XY chain of five spins with a mode that stretches two bonds

With Pauli matrices X, Y, Z, and no cut-off on the quanta, whose energy is the unit,
H = h + a†a + gV(a + a†), g = 0.3,
h = 0.25(X₁X₂ + Y₁Y₂ + X₂X₃ + Y₂Y₃ + X₃X₄ + Y₃Y₄ + X₄X₅ + Y₄Y₅),
V = X₂X₃ + Y₂Y₃ + X₄X₅ + Y₄Y₅.
Enclose the lowest energy E.

Bounds are rounded outwards (lower ones down, upper ones up). Gaps come from the printed numbers.

h has the lowest level −1.366. With |A|² = A†A, dropping |a + gV|² leaves h − 0.09V² ≥ −2.574, where
V² = 4 − 2(Z₂Z₃ + Z₄Z₅) + 2(X₂X₃X₄X₅ + X₂X₃Y₄Y₅ + Y₂Y₃X₄X₅ + Y₂Y₃Y₄Y₅).
The bound ignores the commutators
C = [h, V] = 0.5i(X₁Z₂Y₃ − Y₁Z₂X₃ − X₂Z₃Y₄ + Y₂Z₃X₄ + X₃Z₄Y₅ − Y₃Z₄X₅),
D = [V, C] = −X₁X₂ − Y₁Y₂ − 2(X₃X₄ + Y₃Y₄) + 2(X₂Z₃Z₄X₅ + Y₂Z₃Z₄Y₅),
C†C = 1.5 − 0.5(Z₁Z₃ + Z₂Z₄ + Z₃Z₅) + 0.5(X₁X₂X₃X₄ + X₁Y₂X₃Y₄ + Y₁X₂Y₃X₄ + Y₁Y₂Y₃Y₄ − X₁Z₂Z₄X₅ − Y₁Z₂Z₄Y₅ + X₂X₃X₄X₅ + X₂Y₃X₄Y₅ + Y₂X₃Y₄X₅ + Y₂Y₃Y₄Y₅).

Eigenstates have ⟨[H, Va]⟩ = ⟨(C − V)a − gV²⟩ = 0. Adding cg times this and its adjoint turns the square into |a + g(1 − c)V − gcC|², and leaves h − g²[(1 + c²)V² − c(1 − c)D + c²C†C]. Its lowest level, a lower bound on E for any c, is at least −2.571 at c = 0.02, −2.569 at 0.03, −2.568 at 0.05, −2.572 at 0.1 and −2.585 at 0.15 (near the best of eleven values tried, 20 ms in all). For c = 0.05 the operator is
h − 0.090225V² + 0.004275D − 0.000225C†C = −0.3612375 + 0.245725(X₁X₂ + Y₁Y₂) + 0.0001125(Z₁Z₃ + Z₂Z₄ + Z₃Z₅) + 0.25(X₂X₃ + Y₂Y₃ + X₄X₅ + Y₄Y₅) + 0.18045(Z₂Z₃ + Z₄Z₅) + 0.24145(X₃X₄ + Y₃Y₄) − 0.0001125(X₁X₂X₃X₄ + X₁Y₂X₃Y₄ + Y₁X₂Y₃X₄ + Y₁Y₂Y₃Y₄ − X₁Z₂Z₄X₅ − Y₁Z₂Z₄Y₅ + X₂Y₃X₄Y₅ + Y₂X₃Y₄X₅) − 0.1805625(X₂X₃X₄X₅ + Y₂Y₃Y₄Y₅) − 0.18045(X₂X₃Y₄Y₅ + Y₂Y₃X₄X₅) + 0.00855(X₂Z₃Z₄X₅ + Y₂Z₃Z₄Y₅).

The adiabatic bound works with the coordinate q = (a + a†)/2 instead. The zero-point energy of an oscillator of frequency κ gives a†a ≥ (1 − κ²)q² − (1 − κ)/2, and what is left can be minimized at each q. The lowest level of h + 0.6qV is concave in q, so it lies above its chords, and its slope is at most 2.4 in size. At q = −1.4, −1.2, …, 1.4 it is at least −2.52, −2.081, −1.669, −1.313, −1.074, −1.001, −1.103, −1.367, −1.735, −2.153, −2.595, −3.05, −3.511, −3.977, −4.447. With κ = 0.15 the worst piece is −1.181 − 2.33q + 0.9775q² − 0.425, at q ≈ 1.192, so E ≥ −2.995. A finer and wider grid gives −2.995 at κ = 0.15, and a coherent state at q = 1.15 gives E ≤ −2.537.

Ritz gives −1.985 with 1 quantum, −2.297 with 2, −2.511 with 4 and −2.546164 with 8. From below, E ≥ x if every 32×32 pivot Fₙ = h + n − x − (n + 1)g²VFₙ₊₁⁻¹V is positive, where a completed square shows Fₙ ≥ n/2 for large n. With that and Ritz at 20 quanta, E is in [−2.5462633, −2.5462632] (60 ms). Relative to the shift from h's level (≈ 1.18) the gaps are 2.4% (square), 1.8% (commutator) and 38% (adiabatic).

uncertified means | h | V² | D | C†C
lowest level at c = 0 | −1.22 | 15.02 | 2.33 | 2.46
at c = 0.05 | −1.22 | 15.08 | 2.20 | 2.47
Ritz state, with ⟨a†a⟩ ≈ 1.3 | −1.18 | 15.31 | 1.70 | 2.54

As g varies, with the lower bounds on the left:
g | square | commutator (c) | adiabatic (κ) | E | coherent state
0.075 | −1.425 | −1.423 (0.15) | −1.605 (0.75) | [−1.419, −1.418] | −1.411
0.15 | −1.622 | −1.617 (0.1) | −1.929 (0.5) | [−1.603, −1.602] | −1.585
0.225 | −1.998 | −1.993 (0.1) | −2.379 (0.3) | [−1.971, −1.970] | −1.956
0.3 | −2.574 | −2.568 (0.05) | −2.995 (0.15) | [−2.547, −2.546] | −2.537
0.45 | −4.314 | −4.309 (0.03) | −4.773 (0.1) | [−4.294, −4.293] | −4.290
0.6 | −6.805 | −6.802 (0.02) | −7.280 (0.05) | [−6.792, −6.791] | −6.789